Which excitation classes a density-matrix bound needs: hydrazine (H₂NNH₂), (8e, 8o)

The model geometry is C2, with these bond lengths in Å: N1–N2 1.40; N1–H1, N2–H3 1.02; N1–H2, N2–H4 1.01. Angles: H1–N1–N2 114°, H2–N1–N2 110°. Dihedrals: H1–N1–N2–H3 −32°, H2–N1–N2–H3 91°. H is the Coulomb Hamiltonian of 8 electrons in the 8 natural orbitals of a ¹A CASSCF/cc-pVDZ solution, with 5 inner orbitals (3 a, 2 b) kept full. This finite model is defined by its integrals in double precision, and its lower bounds say nothing about the continuum.

Orbitals (C2 labels; main atomic weights):
1 (b): mixed; N 2p 51%, H2/H4 1s 29%
2 (a): σ(N1–H1, N2–H3); N 2p 53%, H1/H3 1s 28%
3 (a): σ(N1–H2, N2–H4); N 2p 57%, H2/H4 1s 33%
4 (b): σ(N1–H1, N2–H3); N 2p 55%, H1/H3 1s 37%
5 (b): σ*(N1–H1, N2–H3); H1/H3 1s 49%, N 2p 21%
6 (a): σ*(N1–H1, N2–H3); H1/H3 1s 51%, N 2p 19%, non-valence 11%
7 (a): σ*(N1–H2, N2–H4); H2/H4 1s 49%, N 2p 36%
8 (b): σ*(N1–H2, N2–H4); H2/H4 1s 53%, N 2p 28%

The determinant Φ with occupations |22220000⟩ lies at −111.1847 hartree. E is H's lowest singlet eigenvalue, in millihartree (mEh) from there, and −E will be called the correlation energy. If operators are sorted by whether each index is filled or empty in Φ, which classes tighten the lower bound?

Energy bounds are rounded outwards (lower ones down, upper ones up). The gaps and percentages that follow come from the printed numbers.

⟨H⟩ is linear in the one- and two-electron density matrices (the moments), so its minimum under conditions that every state obeys is a lower bound, here certified in interval arithmetic. The minimizing moments are called the optimum. With annihilators a, occupations n = a†a and their total N, ⟨B†B⟩ ≥ 0 for any linear combination B of monomials aa (D), a†a† (Q) or a†a (G). For aaa (T1) or a†aa (T2), the three-electron terms cancel in ⟨B†B + BB†⟩ ≥ 0. The moments are spin-invariant, and obey the sum rules ⟨X(N − 8)⟩ = ⟨XS_z⟩ = 0 for X = 1 or a†a.

Full CI (900 ¹A functions) gives a state Ψ with the leading weights |22220000⟩ 0.960, |21211100⟩ 0.0054, |12120011⟩ 0.0049, |22020020⟩ 0.0020, |22110011⟩ 0.0018, |22202000⟩ 0.0018 and occupations 1.982, 1.981, 1.978, 1.977, 0.021, 0.021, 0.020, 0.020. Ψ proves E ≤ −86.6616 and is numerically exact, so a lower bound's gap to that is its own slack. DQG gives E ≥ −89.53 in 0.7 s, a gap of 2.8684 mEh, or 3.3% of the correlation energy.

Write o for an annihilator on the filled orbitals 1, 2, 3 and 4, and v for one on the empty 5, 6, 7 and 8. The column Φ has ⟨B†B⟩, or ⟨B†B + BB†⟩, in Φ for a monomial B on distinct spin orbitals. Moments are uncertified. Barring one class of monomials from the B of DQG gives:
class | monomials | Φ | E ≥ without it | factor on the gap
oo (D) | C(8,2) = 28 | 1 | −91.23 | ×1.59
ov (D) | 8×8 = 64 | 0 | −89.62 | ×1.03
vv (D) | C(8,2) = 28 | 0 | −91.24 | ×1.60
o†o† (Q) | C(8,2) = 28 | 0 | −91.29 | ×1.61
o†v† (Q) | 8×8 = 64 | 0 | −89.70 | ×1.06
v†v† (Q) | C(8,2) = 28 | 1 | −91.27 | ×1.61
o†o (G) | 8×8 = 64 | 0 | −153.9 | ×23.4
o†v (G) | 8×8 = 64 | 0 | −284.7 | ×69.0
v†o (G) | 8×8 = 64 | 1 | −284.6 | ×69.0
v†v (G) | 8×8 = 64 | 0 | −157.5 | ×24.7

Without vv, the optimum violates D, for example on orbitals 2 [σ(N1–H1, N2–H3)], 6 [σ*(N1–H1, N2–H3)] and 8 [σ*(N1–H2, N2–H4)]. Take B₁ = a₂↓a₂↑, B₂ = a₈↓a₈↑ and B₃ = a₆↓a₆↑.
rounded mean of | Ψ | optimum
B₁†B₁ = n₂↑n₂↓ | 0.9843 | 0.9848
B₂†B₂ = n₈↑n₈↓ | 0.0038 | 0.0057
B₃†B₃ = n₆↑n₆↓ | 0.0041 | 0.0028
B₁†B₂ = a†₂↑a†₂↓a₈↓a₈↑ | −0.0065 | −0.0361
B₁†B₃ = a†₂↑a†₂↓a₆↓a₆↑ | −0.0387 | −0.0449
B₂†B₃ = a†₈↑a†₈↓a₆↓a₆↑ | 0.0010 | −0.0046
For B = B₁ + 7B₂ + 9B₃, the last column gives ⟨B†B⟩ = 0.9848 + 49×0.0057 + 81×0.0028 − 14×0.0361 − 18×0.0449 − 126×0.0046 = −0.4023, against 0.8410 in Ψ.

Without o†o†, the optimum violates Q, for example on orbitals 3 [σ(N1–H2, N2–H4)], 4 [σ(N1–H1, N2–H3)] and 7 [σ*(N1–H2, N2–H4)]. Take B₁ = a†₇↑a†₇↓, B₂ = a†₄↑a†₄↓ and B₃ = a†₃↑a†₃↓.
rounded mean of | Ψ | optimum
B₁†B₁ = (1−n₇↑)(1−n₇↓) = 1 − n₇↑ − n₇↓ + n₇↑n₇↓ | 0.9838 | 0.9845
B₂†B₂ = (1−n₄↑)(1−n₄↓) = 1 − n₄↑ − n₄↓ + n₄↑n₄↓ | 0.0049 | 0.0037
B₃†B₃ = (1−n₃↑)(1−n₃↓) = 1 − n₃↑ − n₃↓ + n₃↑n₃↓ | 0.0042 | 0.0033
B₁†B₂ = a₇↓a₇↑a†₄↑a†₄↓ = a†₄↑a†₄↓a₇↓a₇↑ | −0.0120 | −0.0289
B₁†B₃ = a₇↓a₇↑a†₃↑a†₃↓ = a†₃↑a†₃↓a₇↓a₇↑ | −0.0447 | −0.0486
B₂†B₃ = a₄↓a₄↑a†₃↑a†₃↓ = a†₃↑a†₃↓a₄↓a₄↑ | 0.0019 | −0.0042
For B = B₁ + 7B₂ + 8B₃, the last column gives ⟨B†B⟩ = 0.9845 + 49×0.0037 + 64×0.0033 − 14×0.0289 − 16×0.0486 − 112×0.0042 = −0.2756, against 0.8223 in Ψ.

Without o†v, the optimum violates G, for example on orbitals 2 [σ(N1–H1, N2–H3)], 3 [σ(N1–H2, N2–H4)], 6 [σ*(N1–H1, N2–H3)] and 7 [σ*(N1–H2, N2–H4)]. Take B₁ = a†₇↑a₃↑, B₂ = a†₃↓a₇↓ and B₃ = a†₂↑a₆↑.
rounded mean of | Ψ | optimum
B₁†B₁ = n₃↑(1−n₇↑) = n₃↑ − n₃↑n₇↑ | 0.984 | 0.966
B₂†B₂ = (1−n₃↓)n₇↓ = n₇↓ − n₃↓n₇↓ | 0.005 | 0.034
B₃†B₃ = (1−n₂↑)n₆↑ = n₆↑ − n₂↑n₆↑ | 0.005 | 0.034
B₁†B₂ = a†₃↑a₇↑a†₃↓a₇↓ = a†₃↑a†₃↓a₇↓a₇↑ | −0.045 | −0.175
B₁†B₃ = a†₃↑a₇↑a†₂↑a₆↑ = a†₂↑a†₃↑a₇↑a₆↑ | −0.012 | −0.181
B₂†B₃ = a†₇↓a₃↓a†₂↑a₆↑ = −a†₂↑a†₇↓a₆↑a₃↓ | 0.002 | 0.000
For B = B₁ + 2B₂ + 2B₃, the last column gives ⟨B†B⟩ = 0.966 + 4×0.034 + 4×0.034 − 4×0.175 − 4×0.181 + 8×0.000 = −0.186, against 0.812 in Ψ.

Now add one three-index class to DQG. An eigenvalue is the least value of a condition's mean square over B with coefficients of norm 1, here at the DQG optimum (– if above −10⁻⁵).
class | monomials | Φ | eigenvalue | E ≥ | gap closed
ooo (T1) | C(8,3) = 56 | 1 | – | −89.53 | 0%
oov (T1) | C(8,2)×8 = 224 | 0 | −0.0020 | −88.103 | 50%
ovv (T1) | 8×C(8,2) = 224 | 0 | −0.0021 | −87.955 | 55%
vvv (T1) | C(8,3) = 56 | 1 | – | −89.53 | 0%
o†oo (T2) | 8×C(8,2) = 224 | 0 | −0.00060 | −89.52 | 0.3%
o†ov (T2) | 8×8×8 = 512 | 0 | −0.0021 | −87.969 | 54%
o†vv (T2) | 8×C(8,2) = 224 | 1 | – | −89.53 | 0%
v†oo (T2) | 8×C(8,2) = 224 | 1 | – | −89.53 | 0%
v†ov (T2) | 8×8×8 = 512 | 0 | −0.0026 | −87.917 | 56%
v†vv (T2) | 8×C(8,2) = 224 | 0 | −0.0014 | −89.52 | 0.3%

Within v†ov, the DQG optimum violates T2, for example on orbitals 2 [σ(N1–H1, N2–H3)], 5, 6 [σ*(N1–H1, N2–H3)] and 7, 8 [σ*(N1–H2, N2–H4)]. Take B₁ = a†₇↓a₈↑a₂↑, B₂ = a†₆↓a₅↑a₂↑, B₃ = a†₈↓a₇↑a₂↑ and B₄ = a†₅↓a₆↑a₂↑ (braces are anticommutators).
rounded mean of | Ψ | DQG
{B₁†, B₁} = n₂↑(1−n₇↓)n₈↑ + (1−n₂↑)n₇↓(1−n₈↑) = n₇↓ − n₂↑n₇↓ + n₂↑n₈↑ − n₇↓n₈↑ | 0.00657 | 0.00744
{B₂†, B₂} = n₂↑n₅↑(1−n₆↓) + (1−n₂↑)(1−n₅↑)n₆↓ | 0.00632 | 0.00679
{B₃†, B₃} = n₂↑n₇↑(1−n₈↓) + (1−n₂↑)(1−n₇↑)n₈↓ | 0.00661 | 0.00534
{B₄†, B₄} = n₂↑(1−n₅↓)n₆↑ + (1−n₂↑)n₅↓(1−n₆↑) | 0.00502 | 0.00433
{B₁†, B₂} = [n₂↑ + (1−n₂↑)]a†₆↓a†₈↑a₇↓a₅↑ = a†₆↓a†₈↑a₇↓a₅↑ | −0.00078 | −0.00104
{B₁†, B₃} = −[n₂↑ + (1−n₂↑)]a†₈↑a†₈↓a₇↓a₇↑ = −a†₈↑a†₈↓a₇↓a₇↑ | −0.00373 | −0.00273
{B₁†, B₄} = [n₂↑ + (1−n₂↑)]a†₅↓a†₈↑a₇↓a₆↑ = a†₅↓a†₈↑a₇↓a₆↑ | −0.00079 | −0.00104
{B₂†, B₃} = [n₂↑ + (1−n₂↑)]a†₅↑a†₈↓a₇↑a₆↓ = a†₅↑a†₈↓a₇↑a₆↓ | −0.00079 | −0.00104
{B₂†, B₄} = −[n₂↑ + (1−n₂↑)]a†₅↑a†₅↓a₆↓a₆↑ = −a†₅↑a†₅↓a₆↓a₆↑ | −0.00398 | −0.00455
{B₃†, B₄} = [n₂↑ + (1−n₂↑)]a†₅↓a†₇↑a₈↓a₆↑ = a†₅↓a†₇↑a₈↓a₆↑ | −0.00078 | −0.00104
For B = 2B₁ + 3B₂ + 2B₃ + 4B₄, the last column gives ⟨B†B + BB†⟩ = 4×0.00744 + 9×0.00679 + 4×0.00534 + 16×0.00433 − 12×0.00104 − 8×0.00273 − 16×0.00104 − 12×0.00104 − 24×0.00455 − 16×0.00104 = −0.00777, against 0.02060 in Ψ. Alone, this 4×4 block gains next to nothing.

Two classes in the same B also bring their cross terms. The best six of the 21 pairs within T1 or T2:
pair | their separate shares | E ≥ | gap closed
o†ov with v†ov | 54% and 56% | −87.532 | 70%
o†ov with v†oo | 54% and 0% | −87.533 | 70%
o†oo with v†ov | 0.3% and 56% | −87.591 | 68%
oov with ovv | 50% and 55% | −87.593 | 68%
o†ov with v†vv | 54% and 0.3% | −87.601 | 67%
o†vv with v†ov | 0% and 56% | −87.695 | 64%

Across o†ov and v†oo, the DQG optimum violates T2, for example on orbitals 1 [mixed], 2, 4 [σ(N1–H1, N2–H3)], 5, 6 [σ*(N1–H1, N2–H3)] and 7 [σ*(N1–H2, N2–H4)]. Take B₁ = a†₇↓a₄↑a₂↑, B₂ = a†₁↓a₅↑a₄↑, B₃ = a†₁↓a₅↑a₁↑ and B₄ = a†₁↓a₆↑a₂↑, with {B₁†, B₃} = 0.
rounded mean of | Ψ | DQG
{B₁†, B₁} = n₂↑n₄↑(1−n₇↓) + (1−n₂↑)(1−n₄↑)n₇↓ = n₇↓ + n₂↑n₄↑ − n₂↑n₇↓ − n₄↑n₇↓ | 0.97205 | 0.97436
{B₂†, B₂} = (1−n₁↓)n₄↑n₅↑ + n₁↓(1−n₄↑)(1−n₅↑) | 0.00691 | 0.00623
{B₃†, B₃} = n₁↑(1−n₁↓)n₅↑ + (1−n₁↑)n₁↓(1−n₅↑) | 0.00556 | 0.00407
{B₄†, B₄} = (1−n₁↓)n₂↑n₆↑ + n₁↓(1−n₂↑)(1−n₆↑) | 0.00432 | 0.00355
{B₁†, B₂} = −[n₄↑ + (1−n₄↑)]a†₁↓a†₂↑a₇↓a₅↑ = −a†₁↓a†₂↑a₇↓a₅↑ | 0.01476 | 0.02339
{B₁†, B₄} = [n₂↑ + (1−n₂↑)]a†₁↓a†₄↑a₇↓a₆↑ = a†₁↓a†₄↑a₇↓a₆↑ | −0.00566 | −0.00122
{B₂†, B₃} = [(1−n₁↓)n₅↑ − n₁↓(1−n₅↑)]a†₄↑a₁↑ = −(n₁↓ − n₅↑)a†₄↑a₁↑ | −0.00147 | −0.00139
{B₂†, B₄} = [(1−n₁↓) + n₁↓]a†₄↑a†₅↑a₆↑a₂↑ = a†₄↑a†₅↑a₆↑a₂↑ | −0.00358 | −0.00345
{B₃†, B₄} = [(1−n₁↓) + n₁↓]a†₁↑a†₅↑a₆↑a₂↑ = a†₁↑a†₅↑a₆↑a₂↑ | −0.00181 | −0.00177
For B = B₁ − 27B₂ − 24B₃ − 36B₄, the last column gives ⟨B†B + BB†⟩ = 0.97436 + 729×0.00623 + 576×0.00407 + 1296×0.00355 − 54×0.02339 + 72×0.00122 − 1296×0.00139 − 1944×0.00345 − 1728×0.00177 = −0.28087, against 2.42888 in Ψ. Alone, this 4×4 block gains next to nothing.

Across oov and ovv, the DQG optimum violates T1, for example on orbitals 1 [mixed], 2 [σ(N1–H1, N2–H3)], 3 [σ(N1–H2, N2–H4)], 4 [σ(N1–H1, N2–H3)], 5 [σ*(N1–H1, N2–H3)] and 7, 8 [σ*(N1–H2, N2–H4)]. Take B₁ = a₈↑a₅↑a₃↑, B₂ = a₈↑a₇↑a₄↑, B₃ = a₈↑a₂↑a₁↑ and B₄ = a₇↑a₅↑a₁↑.
rounded mean of | Ψ | DQG
{B₁†, B₁} = n₃↑n₅↑n₈↑ + (1−n₃↑)(1−n₅↑)(1−n₈↑) = 1 − n₃↑ − n₅↑ − n₈↑ + n₃↑n₅↑ + n₃↑n₈↑ + n₅↑n₈↑ | 0.005942 | 0.007800
{B₂†, B₂} = n₄↑n₇↑n₈↑ + (1−n₄↑)(1−n₇↑)(1−n₈↑) | 0.008117 | 0.006645
{B₃†, B₃} = n₁↑n₂↑n₈↑ + (1−n₁↑)(1−n₂↑)(1−n₈↑) | 0.005871 | 0.004845
{B₄†, B₄} = n₁↑n₅↑n₇↑ + (1−n₁↑)(1−n₅↑)(1−n₇↑) | 0.004369 | 0.001875
{B₁†, B₂} = [n₈↑ + (1−n₈↑)]a†₃↑a†₅↑a₇↑a₄↑ = a†₃↑a†₅↑a₇↑a₄↑ | −0.002932 | −0.003396
{B₁†, B₃} = [n₈↑ + (1−n₈↑)]a†₃↑a†₅↑a₂↑a₁↑ = a†₃↑a†₅↑a₂↑a₁↑ | 0.000040 | −0.000284
{B₁†, B₄} = [n₅↑ + (1−n₅↑)]a†₃↑a†₈↑a₇↑a₁↑ = a†₃↑a†₈↑a₇↑a₁↑ | 0.004107 | 0.003732
{B₂†, B₃} = [n₈↑ + (1−n₈↑)]a†₄↑a†₇↑a₂↑a₁↑ = a†₄↑a†₇↑a₂↑a₁↑ | −0.000037 | 0.000460
{B₂†, B₄} = −[n₇↑ + (1−n₇↑)]a†₄↑a†₈↑a₅↑a₁↑ = −a†₄↑a†₈↑a₅↑a₁↑ | −0.001866 | −0.002287
{B₃†, B₄} = [n₁↑ + (1−n₁↑)]a†₂↑a†₈↑a₇↑a₅↑ = a†₂↑a†₈↑a₇↑a₅↑ | 0.000063 | 0.000089
For B = 6B₁ − 2B₂ + B₃ − 14B₄, the last column gives ⟨B†B + BB†⟩ = 36×0.007800 + 4×0.006645 + 0.004845 + 196×0.001875 + 24×0.003396 − 12×0.000284 − 168×0.003732 − 4×0.000460 − 56×0.002287 − 28×0.000089 = −0.001559, against 0.383335 in Ψ. Alone, this 4×4 block gains next to nothing.

From the best pair, classes are added according to the eigenvalue that they expose at the last optimum.
added | eigenvalue | spin-adapted operators | E ≥ | gap over −E | DQG gap closed | seconds
o†ov, v†ov | −0.0027 | 384 | −87.532 | 1.0% | 70% | 2.2
o†vv | −0.00060 | 472 | −87.195 | 0.62% | 81% | 3.1
o†oo | −0.00024 | 560 | −86.8354 | 0.20% | 94% | 4.1
v†vv | −0.00005 | 648 | −86.7715 | 0.13% | 96% | 4.9
v†oo | −0.00002 | 736 | −86.7434 | 0.094% | 97% | 6.4
ooo, oov, ovv, vvv | not calculated | 960 | −86.7431 | 0.094% | 97% | 7.2

With 40% of the operators, o†ov and v†ov bring 72% of what all of T1 and T2 bring.